The saturation field of the Hubbard model on the checkerboard lattice

Spin-½ electrons move on an infinite two-dimensional lattice with sites A and B in each cell. Each cell's bonds, with the far end's cell offset in brackets, are of two types:
  α (sides): A–B, A–B(1,0), B–A(0,1), A–B(1,−1)
  β (diagonals): A–A(1,0), B–B(0,1)
Each site has six bonds.

  H = −Σ_bonds t T_ij + Σ_sites U d_i,

with T_ij = Σ_σ (c†_iσ c_jσ + h.c.), n_i = n_i↑ + n_i↓ and d_i = n_i↑ n_i↓. Here t = 1 and U = 10. There is n = 1 electron per site. A field adds −ω times the total Sᶻ. What is the least ω = ω_c at which the state with all spins up is a ground state?

Bounds are rounded outwards (lower ones down, upper ones up), and Lanczos's values of Δ up; a tiny safety margin can shift even round values. Percentages come from the printed bounds.

A lower bound on ω_c. The polarized state cannot hop, and is an eigenstate of H with energy 0 per site. If one flipped spin changes H by Δ, a dilute gas of them wins for ω < −Δ. Apply S⁻_A − S⁻_B, summed over the cells R with phase exp(ik·R) at k = (0, 0). Lanczos's recursion from this state has the diagonal elements 0, 10, 10, 10, 10 and squared couplings 16, 22, 124/11, 16083/682. Two vectors give Δ = 5 − √(25 + 16) ≤ −1.4031, and further ones −1.6408, −1.6651 and −1.6708.
A larger basis has every configuration, up to translation, that H reaches in a few steps from a flip within one site. With 158 of them, the lowest Δ is about −1.672 at k = (0, 0), −1.661 at (0, π/2), −1.651 at (0, π), −1.660 at (π/3, π/3), −1.633 at (2π/3, 2π/3), −1.635 at (π, π/2) and −1.615 at (π, π). At k = (0, 0) the proved bounds are:
steps | configurations | ω_c is at least
1 | 14 | 1.4833
2 | 46 | 1.6665
3 | 94 | 1.6712
4 | 158 | 1.6715
Going on to 878 configurations adds nothing at this precision.
The flip can also fall apart. A hole at k = (0, 0) changes H by at most −2.0000, and a distant down electron at k = (0, 0) by at most 4.0000, which together prove nothing.

An upper bound. Spread the terms of one cell of H − ωSᶻ − μ Σ n_i over equivalent places in a cluster operator h, or in several (I, II, …). The whole is then a positive sum of symmetric copies of these, so if all spins up is lowest in each, it is an exact ground state. The table has the least ω for which this was proved, with each type of term's total shared equally and with the shares optimized. In equal sharing, each of several clusters counts once for every symmetric copy that it has per cell. All sites are equivalent. Sites are named by position, so B10 is site B of cell (1,0).
row | sites | bonds | equal weights | optimized | excess over 1.6715 | seconds
(a) | A00 B00; A00 A10 | 1α; 1β | 8.001 | 8.001 | 379% | <0.1
(b) | A01 B10 A11 | 2α 1β | 4.337 | 4.337 | 159% | <0.1
(c) | A01 B10 A11 B11 | 4α 2β | 3.028 | 3.028 | 81% | <0.1
(d) | A01 B01 B10 A11 B11 | 5α 2β | 4.270 | 2.958 | 77% | 0.4
(e) | A01 B01 A02 B10 A11 B11 | 7α 2β | 4.597 | 2.921 | 75% | 0.9
(f) | A01 A02 B10 A11 B11 A12 | 6α 3β | 4.293 | 2.830 | 69% | 0.7
(g) | A01 A02 B10 A11 B11 A12 B12 | 8α 4β | 3.945 | 2.470 | 48% | 2

Row (a), with sites numbered from 1 as listed, has bonds α 12 in I and β 12 in II. At ω = 8.01 and μ = 2.009, take
  h on I = −4 T_12 + 13.333(d_1 + d_2)/2 − 2.679(n_1 + n_2)/2 − 10.68(Sᶻ_1 + Sᶻ_2)/2.
  h on II = −2 T_12 + 6.667(d_1 + d_2)/2 − 1.339(n_1 + n_2)/2 − 5.34(Sᶻ_1 + Sᶻ_2)/2.
All spins up has −8.019 and −4.009. With Sᶻ lower by ½, 1, 3/2, … the lowest levels exceed that by about 0.01, 0.007, 5.35, 10.68 on I; 0.005, 0.003, 2.67, 5.34 on II. So ω_c ≤ 8.01. The table's 8.001 has a separate certificate, not shown, with less rounded coefficients.

Row (b) has bonds α 12 23, β 13. At ω = 4.34 and μ = 6.158, take
  h = −4(T_12 + T_23)/2 − 2 T_13 + 13.333(d_1 + d_3)/2 + 6.667 d_2 − 8.211(n_1 + n_3)/2 − 4.105 n_2 − 5.787(Sᶻ_1 + Sᶻ_3)/2 − 2.893 Sᶻ_2.
All spins up has −16.656. The levels exceed that by about 0.008, 0.002, 2.00, 2.90, 5.79, 8.68. So ω_c ≤ 4.34. The table's 4.337 has a separate certificate.

Row (e) has bonds α 12 14 16 23 36 45 56, β 15 46. At ω = 2.93 and μ = 3.492, take
  h = −0.335(T_12 + T_36)/2 − 1.834(T_14 + T_56)/2 − 0.97 T_16 + 0.002 T_23 − 0.863 T_45 − 2(T_15 + T_46)/2 + 11.174(d_1 + d_6)/2 + 0.013(d_2 + d_3)/2 + 8.813(d_4 + d_5)/2 − 4.051(n_1 + n_6)/2 − 0.042(n_2 + n_3)/2 − 2.891(n_4 + n_5)/2 − 2.945(Sᶻ_1 + Sᶻ_6)/2 − 0.114(Sᶻ_2 + Sᶻ_3)/2 − 2.801(Sᶻ_4 + Sᶻ_5)/2.
All spins up has −9.914. The levels exceed that by about 0.002, 0.003, 0.004, 0.006, 0.03, 0.08, 0.57, 1.19, 2.08, 3.00, 5.51, 5.86. So ω_c ≤ 2.93. The table's 2.921 has a separate certificate.

Row (f) has bonds α 13 15 25 34 45 56, β 14 26 35. At ω = 2.84 and μ = 3.886, take
  h = −1.522(T_13 + T_34)/2 − 1.721(T_15 + T_45)/2 − 0.757(T_25 + T_56)/2 − 0.484 T_14 − 0.206 T_26 − 1.31 T_35 + 5.192(d_1 + d_4)/2 + 1.082(d_2 + d_6)/2 + 5.237 d_3 + 8.489 d_5 − 1.422(n_1 + n_4)/2 − 0.769(n_2 + n_6)/2 − 2.027 n_3 − 3.554 n_5 − 1.837(Sᶻ_1 + Sᶻ_4)/2 − 0.579(Sᶻ_2 + Sᶻ_6)/2 − 1.494 Sᶻ_3 − 1.77 Sᶻ_5.
All spins up has −10.612. The levels exceed that by about 0.02, 0.003, 0.06, 0.03, 0.23, 0.34, 0.62, 1.10, 1.99, 2.53, 5.22, 5.68. So ω_c ≤ 2.84. The table's 2.830 has a separate certificate.

Row (g) is best, and equal weights reach only 3.028. Result: 1.6715 ≤ ω_c ≤ 2.47. So no larger complex can lie more than 0.7985 per flip below the best of the trial states. The upper bound comes from row (g), by a separate certificate that is not shown.